Ground-state bootstrap of a loop of three Josephson junctions

Superconducting islands 1 and 2 and the ground, 0, are joined by the junctions 1–0, 1–2 (flux phase π/2) and 2–0. A junction of the default area, 1, has capacitance C and Josephson energy 3, in units of e²/2C. A further capacitance C joins each of 1–0 and 2–0. H = 4nᵀc⁻¹n + V, where c is the capacitance matrix in units of C, nⱼ = −i ∂/∂φⱼ counts Cooper pairs, with no cut-off, and
  V = −3 cos φ₁ − 3 cos φ₂ + 3 sin(φ₁ − φ₂).
Bound the ground energy E₀ on both sides.

Bounds, including derived ones, are rounded outwards (lower ones down, upper ones up). Gaps and growth factors come from the printed numbers.

Here c = [3, −1; −1, 3], so the charging energy is 1.5n₁² + n₁n₂ + 1.5n₂². The ground state is invariant under (φ₁, φ₂) → (−φ₂, −φ₁). For an angle θ, write i[H, θ] = 2κm with [θ, m] = i, and V′ = i[m, V]. The stationarity of m sin tθ is the recursion 2κt⟨m cos tθ m⟩ = ⟨V′ sin tθ⟩ − ½κt³⟨cos tθ⟩. For instance, at t = 1:
  θ = φ₁: κ = 1.5, m = (3n₁ + n₂)/3, V′ = 3 sin φ₁ + sin φ₂ + 2 cos(φ₁ − φ₂)
    ⟨m cos θ m⟩ = (6 − 3⟨cos φ₁⟩ + 4⟨sin φ₂⟩ − 6⟨cos 2φ₁⟩ − 2⟨cos(φ₁ + φ₂)⟩ + 2⟨cos(φ₁ − φ₂)⟩ + 4⟨sin(2φ₁ − φ₂)⟩)/12
  θ = φ₁ − φ₂: κ = 2, m = 0.5n₁ − 0.5n₂, V′ = 1.5 sin φ₁ − 1.5 sin φ₂ + 3 cos(φ₁ − φ₂)
    ⟨m cos θ m⟩ = (3⟨cos φ₁⟩ + 3⟨cos φ₂⟩ − 4⟨cos(φ₁ − φ₂)⟩ − 3⟨cos(2φ₁ − φ₂)⟩ − 3⟨cos(φ₁ − 2φ₂)⟩ + 6⟨sin(2φ₁ − 2φ₂)⟩)/16

For a real periodic F, H is the local energy ε = (H exp F)/exp F plus a positive form in the operators ∂ⱼ − ∂ⱼF. Take
  F = 0.7 cos φ₁ + 0.7 cos φ₂ − 0.6 sin(φ₁ − φ₂)
  ∂₁F = −0.7 sin φ₁ − 0.6 cos(φ₁ − φ₂)
  ∂₂F = −0.7 sin φ₂ + 0.6 cos(φ₁ − φ₂)
  ε = −1.095 − 1.95 cos φ₁ + 0.42 sin φ₁ − 1.95 cos φ₂ − 0.42 sin φ₂ + 0.3675 cos 2φ₁ + 0.245 cos(φ₁ + φ₂) − 0.245 cos(φ₁ − φ₂) + 1.8 sin(φ₁ − φ₂) + 0.3675 cos 2φ₂ − 0.42 sin(2φ₁ − φ₂) − 0.42 sin(φ₁ − 2φ₂) − 0.36 cos(2φ₁ − 2φ₂)
A sum of squares proves ε ≥ −5.16, so E₀ ≥ −5.16. With more harmonics,
  F = 0.77 cos φ₁ − 0.17 sin φ₁ + 0.65 cos φ₂ + 0.08 sin φ₂ − 0.48 sin(φ₁ − φ₂) − 0.05 sin(φ₁ − 2φ₂)
  ε = −1.0253 − 1.8834 cos φ₁ + 0.057 sin φ₁ − 2.1786 cos φ₂ − 0.2496 sin φ₂ + 0.423 cos 2φ₁ − 0.19635 sin 2φ₁ + 0.25705 cos(φ₁ + φ₂) − 0.02445 sin(φ₁ + φ₂) − 0.25345 cos(φ₁ − φ₂) + 2.2073 sin(φ₁ − φ₂) + 0.307825 cos 2φ₂ + 0.05875 sin 2φ₂ − 0.0816 cos(2φ₁ − φ₂) − 0.3696 sin(2φ₁ − φ₂) − 0.0384 cos(φ₁ − 2φ₂) − 0.587 sin(φ₁ − 2φ₂) − 0.23465 cos(2φ₁ − 2φ₂) − 0.01925 sin(2φ₁ − 2φ₂) − 0.01 cos(φ₁ − 3φ₂) − 0.08125 sin(φ₁ − 3φ₂) − 0.072 cos(2φ₁ − 3φ₂) − 0.006875 cos(2φ₁ − 4φ₂)
Now ε ≥ −4.92, so E₀ ≥ −4.92.

At level L, an operator O combines products of up to L of V's exponentials, and of up to L − 1 with one nⱼ. Every state has ⟨O†O⟩ ≥ 0, and the ground state is stationary and has ⟨O†[H, O]⟩ ≥ 0 too. The least and greatest ⟨H⟩ that they allow bound E₀, by exactly checked semidefinite duals. The gap is from the lower bound to the best trial energy, relative to the zero-point energy, E₀ − min V ≈ 3.35.

L | operators | lower, from ⟨O†O⟩ alone | lower | upper | gap | seconds
1 | 9 | −4.76 | −4.70 | none | 0.078 | 0.05
2 | 33 | −4.458 | −4.4443 | −3.59 | 0.0014 | 0.4
3 | 75 | −4.4424 | −4.439776 | −4.380 | 1.3×10⁻⁵ | 4

Trial states give E₀ ≤ −4.15 (a product state) and E₀ ≤ −4.439733 (all |nⱼ| ≤ 15). With constraints left out at level 2:

restriction | lower | distance from the best trial energy grows by
only multiples of one term's angle | −4.4466 | ×1.5
⟨O†[H, O]⟩ ≥ 0 only at level 1, stationarity kept | −4.457 | ×3.8
no product of two exponentials | −4.470 | ×6.6
no new operator uses φ₁ or φ₂ | −4.56 | ×26
no new operator uses φ₁ − φ₂ | −4.452 | ×2.7

The constraints bound other means too. The last two columns are uncertified.

mean of | certified at level 2, with ⟨H⟩ ≤ the trial energy | an optimum of ⟨O†O⟩ ≥ 0 at level 1 | product state
cos φ₁ | [0.6766, 0.6800] | 0.68 | 0.71
sin(φ₁ − φ₂) | [−0.6421, −0.6369] | −0.64 | −0.52
n₁² | [0.592, 0.605] | 0.48 | 0.55
n₁n₂ | [−0.2511, −0.2421] | −0.20 | 0 within 10⁻⁴
cos(φ₁ − φ₂) | [0.3769, 0.3806] | 0.38 | 0.37

O = −0.8 cos φ₁ − sin φ₁ + 0.8 cos φ₂ − sin φ₂ has zero mean, ⟨O[H, O]⟩ ≤ 4.309 and ⟨O²⟩ ≥ 1.414, so E₁ − E₀ ≤ 3.048 (diagonalization gives 2.786). With a flux phase of 0 on junction 1–2 instead, level 2 and a trial state put E₀ in [−5.3714, −5.3664], lower by at least 0.926. With a flux phase of π on junction 1–2 instead, level 2 and a trial state put E₀ in [−2.3745, −2.3714], higher by at least 2.06. The harmonic approximation min V + ½Σω, with min V ≈ −7.794 and ω ≈ 3.22, 3.95, gives −4.209, which is provably too high.